Order of two Bloch levels at Γ in a hexagonal lattice with space group P6̄c2

A particle in the infinite continuum has H = −∇² + V, with

V = 0.1 C₁ + 0.1 C₂ + 0.1 C₃
C₁ = cos x + cos y + cos(x − y)
C₂ = sin x − sin y − sin(x − y)
C₃ = [sin(2x − y) − sin(x − 2y) − sin(x + y)] sin z

The coordinates are the phases bᵢ·r of the cell's reciprocal basis, so ∇² = ∂x² + ∂x∂y + ∂y² + 1.5∂z², with energies in units of ħ²b₁²/2m. Reciprocal vectors G = (h, j, l) have integer entries, and |G|² = h² + hj + j² + 1.5l².

At Bloch vector k = (0, 0, 0), sector A is even under (x, y, z) → (x, y, −z + π), and odd under (−x + y, y, z + π) and (−y, −x, z + π). Sector B is even under (x, x − y, −z), and odd under (−x + y, y, z + π). Bound their lowest levels, E_A and E_B, and Δ = E_B − E_A.

Bounds are rounded outwards (lower ones down, upper ones up). Percentages and bounds on Δ come from the printed numbers.

Term by term V ≥ −(0.1×3 + 0.1×3 + 0.1×3) = −0.9, and subdividing the cell proves V ≥ v = −0.41.

Sector A has symmetrized waves of kinetic energy 1.5, 2.5, 2.5, …, of which ten are needed.

function | kinetic energy t | mean square
f₁ = sin z | 1.5 | 1/2
f₂ = [sin x − sin y − sin(x − y)] sin z | 2.5 | 3/4
f₃ = [cos x + cos y + cos(x − y)] sin z | 2.5 | 3/4
f₄ = sin(2x − y) − sin(x − 2y) − sin(x + y) | 3 | 3/2
f₅ = [cos(2x − y) + cos(x − 2y) + cos(x + y)] sin z | 4.5 | 3/4
f₆ = [sin 2x − sin 2y − sin(2x − 2y)] sin z | 5.5 | 3/4
f₇ = [cos 2x + cos 2y + cos(2x − 2y)] sin z | 5.5 | 3/4
f₈ = cos(3x − 2y) − cos(3x − y) − cos(2x − 3y) + cos(2x + y) + cos(x − 3y) − cos(x + 2y) | 7 | 3
f₉ = [sin(2x − y) − sin(x − 2y) − sin(x + y)] cos 2z | 9 | 3/4
f₁₀ = [cos(3x − 2y) − cos(3x − y) − cos(2x − 3y) + cos(2x + y) + cos(x − 3y) − cos(x + 2y)] cos 2z | 13 | 3/2

C₁f₁ = f₃
C₂f₁ = f₂
C₃f₁ = (1/2) f₄ − (1/2) f₉
Vf₁ = 0.1 f₂ + 0.1 f₃ + 0.05 f₄ − 0.05 f₉
C₁f₂ = −f₂ + (1/2) f₆
C₂f₂ = (3/2) f₁ − f₃ + f₅ − (1/2) f₇
C₃f₂ = (1/4) f₈ − (1/4) f₁₀
Vf₂ = 0.15 f₁ − 0.1 f₂ − 0.1 f₃ + 0.1 f₅ + 0.05 f₆ − 0.05 f₇ + 0.025 f₈ − 0.025 f₁₀

So f₁ has energy θ = 1.5, and squared couplings (after normalization) w₂ = 0.1²×(3/2) = 0.015, w₃ = 0.1²×(3/2) = 0.015, w₄ = 0.05²×3 = 0.0075 and w₉ = 0.05²×(3/2) = 0.00375. Orthogonal to f₁ and f₂, H ≥ t + v ≥ 2.5 − 0.41 = 2.09. So E = 1.448 is a lower bound if the Schur complement of H − E on f₁ and f₂ is nonnegative. Each other function lowers that by at most the product of its couplings over t + v − E, which leaves 1/2 × [[a, b], [b, c]], with
a = 0.052 − 0.015/0.642 − 0.0075/1.142 − 0.00375/7.142 ≥ 0.02154
c = 1.428 − 0.015/0.642 − 0.015/2.642 − 0.0075/3.642 − 0.00375/5.142 − 0.001875/11.142 ≥ 1.396
|b| = |0.15 + 0.015/0.642| ≤ 0.17337
As a > 0 and ac ≥ b², E_A ≥ 1.448. From above, f₁ + u f₂ has energy (1.5 + 0.3 u + 3.6 u²)/(1 + 1.5 u²), and u = −0.11 gives E_A ≤ 1.4837.

Sector B starts at t = 1.5, 2.5, 2.5, …, of which eight are needed.

function | t | mean square
g₁ = cos z | 1.5 | 1/2
g₂ = [cos x + cos y + cos(x − y)] cos z | 2.5 | 3/4
g₃ = [sin x − sin y − sin(x − y)] cos z | 2.5 | 3/4
g₄ = [cos(2x − y) + cos(x − 2y) + cos(x + y)] cos z | 4.5 | 3/4
g₅ = [cos 2x + cos 2y + cos(2x − 2y)] cos z | 5.5 | 3/4
g₆ = [sin 2x − sin 2y − sin(2x − 2y)] cos z | 5.5 | 3/4
g₇ = [sin(2x − y) − sin(x − 2y) − sin(x + y)] sin 2z | 9 | 3/4
g₈ = [sin(3x − 2y) + sin(3x − y) − sin(2x − 3y) − sin(2x + y) − sin(x − 3y) − sin(x + 2y)] sin 2z | 13 | 3/2

C₁g₁ = g₂
C₂g₁ = g₃
C₃g₁ = (1/2) g₇
Vg₁ = 0.1 g₂ + 0.1 g₃ + 0.05 g₇
C₁g₂ = (3/2) g₁ + g₂ + g₄ + (1/2) g₅
C₂g₂ = −g₃ + (1/2) g₆
C₃g₂ = (1/4) g₈
Vg₂ = 0.15 g₁ + 0.1 g₂ − 0.1 g₃ + 0.1 g₄ + 0.05 g₅ + 0.05 g₆ + 0.025 g₈

Here θ = 1.5, and w₂ = 0.1²×(3/2) = 0.015, w₃ = 0.1²×(3/2) = 0.015 and w₇ = 0.05²×(3/2) = 0.00375. Keeping g₁ and g₂, with E = 1.4577 below 2.5 − 0.41:
a = 0.0423 − 0.015/0.6323 − 0.00375/7.1323 ≥ 0.01805
c = 1.71345 − 0.015/0.6323 − 0.015/2.6323 − 0.0075/3.6323 − 0.001875/11.1323 ≥ 1.68179
|b| = |0.15 + 0.015/0.6323| ≤ 0.17373
As a > 0 and ac ≥ b², E_B ≥ 1.4577. From above, g₁ + u g₂ has energy (1.5 + 0.3 u + 3.9 u²)/(1 + 1.5 u²), and u = −0.09 gives E_B ≤ 1.4866.

So far −0.026 ≤ Δ ≤ 0.0386, which leaves the order open. Now let P project on a sector's n functions of least kinetic energy, listed above or not. Ritz's upper bound ignores the rest. Schur's lower bound keeps the couplings to them, but lowers V to −0.41 among them. Aronszajn's lowers W = V + 0.41 ≥ 0 to WP(PWP)⁻¹PW, and also bounds the second level, which Temple's inequality needs.

sector | n | Ritz (upper) | Schur | Aronszajn | Temple | (upper − best lower)/splitting | time
A | 1 | 1.500 | 1.446 | 1.452 | 1.430 | 1024% | 4 ms
A | 3 | 1.4676 | 1.4602 | 1.4604 | 1.4544 | 154% | 4 ms
A | 7 | 1.46260 | 1.46205 | 1.46205 | 1.45839 | 12% | 4 ms
A | 19 | 1.46208021 | 1.46207976 | 1.46207976 | 1.46207442 | 0.0096% | 5 ms
A | 45 | 1.46207979 | 1.46207978 | 1.46207978 | 1.46207973 | 0.00021% | 7 ms
B | 1 | 1.500 | 1.452 | 1.457 | 1.442 | 917% | 4 ms
B | 3 | 1.46753 | 1.46669 | 1.46671 | 1.46255 | 17% | 4 ms
B | 8 | 1.46725 | 1.46674 | 1.46674 | 1.46327 | 11% | 4 ms
B | 19 | 1.46676668 | 1.46676664 | 1.46676664 | 1.46676616 | 0.00085% | 5 ms

Hence 0.00468685 ≤ Δ ≤ 0.00468690, and A is lower. Among all the levels at this k (uncertified), E_A is band 8 and E_B is band 9.

First-order perturbation theory gives Δ = 0, missing the splitting. Second order gives 1.5 − 0.03/1 − 0.0075/1.5 − 0.00375/7.5 ≈ 1.4645 for A, which is provably too high, by about 52% of |Δ|. For B it gives 1.5 − 0.03/1 − 0.00375/7.5 ≈ 1.4695, which is provably too high, by about 58% of |Δ|.

Against E_B ≈ 1.4667666, at n = 8 the Ritz value, 1.4672449, is 0.0004783 too high and the Schur bound, 1.4667403, is 0.0000263 too low. The omitted part of the state has mean kinetic energy 9.03 and mean potential −0.02 (uncertified), where the bound assumes −0.41. Giving every omitted function the least of their kinetic energies, 9, makes the Schur bound 1.4667381, which multiplies its error by 1.1. Using the floor −0.9 instead makes the Schur bound 1.4667031, which multiplies its error by 2.4.